A four-state model of the quadrupole moment Θ_zz of xenon difluoride, bounded by hand

Xenon difluoride, XeF₂, is linear, in the order F–Xe–F along z. It has F–Xe = 1.99 Å. Take the Coulomb Hamiltonian Ĥ of 10 electrons (34 more are frozen) in 8 orbitals: 2πg⁴ 6σg² 3πu⁴ of Hartree–Fock (RHF) in def2-TZVP (whose core potential replaces a further 28 electrons, not counted in the labels), and the span of their 3 most occupied MP2 natural virtuals. A is the quadrupole moment Θ_zz, ½Σq(3z² − r²) over all charges q, about the centre of nuclear charge (in ea₀²).

Keep only the RHF determinant Φ and the normalized parts 6σg² → 5σu² of ĤΦ, 2πg → 3πg of AΦ and 6σg 3πu → 5σu 3πg of ĤΦ. In that order, rounding defines a finite model. With rows separated by semicolons, the energy above Φ's, in 0.01 Eh, is
H = [0, 14, 0, 17; 14, 98, 0, 15; 0, 0, 125, 13; 17, 15, 13, 164],
and A = −10.885 + 0.1B, with
B = [0, 0, 42, 0; 0, 138, 0, 0; 42, 0, 63, 0; 0, 0, 0, 26].
Enclose ⟨B⟩ in the lowest eigenvector ψ of H, whose eigenvalue is E₀. Bounds are rounded outwards.

The bounds on s² and 2sΔ, and the second proof's energy U, are rounded up before they are used. Widths and the percentage come from the printed numbers.

Without its first row and column, H has Gershgorin discs that start at 98 − 15 = 83, 125 − 13 = 112 and 164 − 15 − 13 = 136. By interlacing, its second eigenvalue is at least β = 83. The discs of B give −42 ≤ B ≤ 138. A trial vector with mean energy U and variance σ² is within an angle of ψ whose sine s obeys s² ≤ σ²/(σ² + (β − U)²). If B has mean b and variance Δ² in it, splitting ψ along and across it gives b − 2sΔ − s²(b + 42) ≤ ⟨B⟩ ≤ b + 2sΔ + s²(138 − b).

Φ itself has U = b = 0, σ² = 14² + 17² = 485 and Δ² = 42² = 1764. So s² ≤ 485/(485 + 83²) ≈ 0.0658, 2sΔ ≤ 21.6, and ⟨B⟩ lies in [−25, 31].

First-order perturbation theory gives (1, −14/98, 0/125, −17/164), and 20 times that rounds to v = (20, −3, 0, −2). Then v·v = 413, Hv = (−76, −44, −26, −33) and Bv = (0, −414, 840, −52), so U = −1322/413 ≈ −3.2010, σ² = 9477/413 − U² ≈ 12.701, b = 1346/413 ≈ 3.259 and Δ² = 879700/413 − b² ≈ 2119. So s² ≤ 12.701/(12.701 + 86.201²) ≈ 0.00171, 2sΔ ≤ 3.81, and ⟨B⟩ lies in [−0.7, 7.3].

Correcting each entry but the first by its residual over H_ii − U gives (20, −3 + 53.6/101.2, 26/128.2, −2 + 39.4/167.2), and 5 times that rounds to v = (100, −12, 1, −9). Then v·v = 10226, Hv = (−321, 89, 8, 57) and Bv = (42, −1656, 4263, −234), so U = −33673/10226 ≈ −3.292881, σ² = 114275/10226 − U² ≈ 0.33188, b = 30441/10226 ≈ 2.977 and Δ² = 20972025/10226 − b² ≈ 2042. So s² ≤ 0.33188/(0.33188 + 86.293²) ≈ 4.46×10⁻⁵, 2sΔ ≤ 0.604, and ⟨B⟩ lies in [2.3, 3.6].

A second proof needs no gap. If H + λB − L is positive, its mean in ψ gives λ⟨B⟩ ≥ L − E₀ ≥ L − U, with U = −3.2928 from the last v. Each L is just under the lowest eigenvalue of H + λB, found numerically, at the best of 12 round λ of each sign. For λ = 0.01 and L = −3.2666 that matrix is [3.2666, 14, 0.42, 17; 14, 102.6466, 0, 15; 0.42, 0, 128.8966, 13; 17, 15, 13, 167.5266]. Eliminating from the last row up, exactly but shown rounded, leaves [1.5415, 12.47785, −0.89919; 12.47785, 101.30353, −1.16399; −0.89919, −1.16399, 127.8878], then [1.53518, 12.46967; 12.46967, 101.29294], and finally 1.53518 − 12.46967²/101.29294 ≈ 0.0001. All pivots are positive, so ⟨B⟩ ≥ (−3.2666 + 3.2928)/0.01 = 2.62.

For λ = −0.01 and L = −3.328 that matrix is [3.328, 14, −0.42, 17; 14, 99.948, 0, 15; −0.42, 0, 127.698, 13; 17, 15, 13, 167.068]. Eliminating from the last row up, exactly but shown rounded, leaves [1.59817, 12.47368, −1.74281; 12.47368, 98.60124, −1.16719; −1.74281, −1.16719, 126.68644], then [1.57419, 12.45762; 12.45762, 98.59049], and finally 1.57419 − 12.45762²/98.59049 ≈ 8×10⁻⁵. All pivots are positive, so ⟨B⟩ ≤ (−3.328 + 3.2928)/(−0.01) = 3.52.

The second proof's interval is 1.4 times narrower than the first proof's best. Together they put ⟨B⟩ in [2.62, 3.52], and this model's ⟨A⟩ in [−10.623, −10.533] ea₀². Diagonalization (uncertified) gives E₀ = −3.2956, a second eigenvalue of 95.4 against β = 83, and ⟨B⟩ = 3.070, of whose size the width is 29%. With all ¹Ag states of these orbitals, ⟨A⟩ would be −10.51; the bounds cover neither the truncation nor the rounding.